Concavity between exact solutions for a cosh-type well on the line

A particle on the line has H = −d²/dx² + V with V = 9 cosh⁴x − 39 cosh²x (ħ²/2m = 1). E₀ is its lowest energy. Enclose E₀ using nearby potentials whose lowest states are known in closed form.

Bounds, including those on roots, are rounded outwards (lower ones down, upper ones up). Gaps and percentages come from the rounded numbers as printed.

The ground state has no node, so work among even states. Put y = sech²x ∈ (0, 1], so that y′ = −2y tanh x, tanh²x = 1 − y and V = 9/y² − 39/y.

Let λ be the coefficient of 1/y in V, here −39. The lowest level E(λ) is a minimum of linear functions, so it is concave. With φ = e^(−(3/2)cosh²x) cosh x,
  Hφ = [(λ + 21)/y − 10]φ
  H((1/y)φ) = [(λ + 33)/y² − 30/y + 6]φ
  H((1/y²)φ) = [(λ + 45)/y³ − 58/y² + 20/y]φ
  H((1/y³)φ) = [(λ + 57)/y⁴ − 94/y³ + 42/y²]φ
At λ = −12N − 21, H keeps polynomials of degree N in 1/y, times φ. The N + 1 eigenfunctions so found have at most N nodes in x > 0, so they are the lowest.

N = 0, λ = −21: E = −10.

N = 1, λ = −33: the matrix [[−10, 6], [−12, −30]] has the characteristic polynomial E² + 40E + 372, with lowest root −20 − 2√7, between −25.2916 and −25.2915.

N = 2, λ = −45: the matrix [[−10, 6, 0], [−24, −30, 20], [0, −12, −58]] has the characteristic polynomial (E + 18)(E + 34)(E + 46), with lowest root −46.

N = 3, λ = −57: the matrix [[−10, 6, 0, 0], [−36, −30, 20, 0], [0, −24, −58, 42], [0, 0, −12, −94]] has the characteristic polynomial E⁴ + 192E³ + 13032E² + 366592E + 3524496, with lowest root between −75.6383 and −75.6382.

The chord from N = 1 to 2 lies under the curve, so E₀ ≥ (1/2)(−25.2916) + (1/2)(−46) ≥ −35.6458. The chord from N = 3 to 2, continued, lies over it: E₀ ≤ (3/2)(−46) − (1/2)(−75.6383) ≤ −31.1808. The chord from N = 0 to 1, continued, lies over it: E₀ ≤ (3/2)(−25.2915) − (1/2)(−10) ≤ −32.9372.

A rough trial state does no better. Take ψ = (1 − 2y/3)φ with φ = sech⁴x, so that ψ′/φ = (4y − 4) tanh x. Averaging over the normalized φ², ⟨yⁿ⁺¹⟩/⟨yⁿ⟩ = 2(n + 4)/(2n + 9), so ⟨1/y²⟩ = 35/24, ⟨1/y⟩ = 7/6, ⟨y⟩ = 8/9, ⟨y²⟩ = 80/99 and ⟨y³⟩ = 320/429. Then
  norm = ⟨1 − 4y/3 + 4y²/9⟩ = 1 − 32/27 + 320/891 = 155/891
  kinetic = ⟨16 − 48y + 48y² − 16y³⟩ = 16 − 128/3 + 1280/33 − 5120/429 = 80/429
  potential = ⟨9/y² − 51/y + 56 − 52y/3⟩ = 105/8 − 119/2 + 56 − 416/27 = −1249/216
and E₀ ≤ (80/429 − 1249/216)/(155/891) < −32.1675.

So −35.6458 ≤ E₀ ≤ −32.9372, a gap of 35% of the zero-point energy (7.67). Numerically (uncertified) E₀ ≈ −34.57797. On the same scale the lower bound misses it by 14%, and the upper bounds −31.1808, −32.9372 and −32.1675 by 44%, 21% and 31%.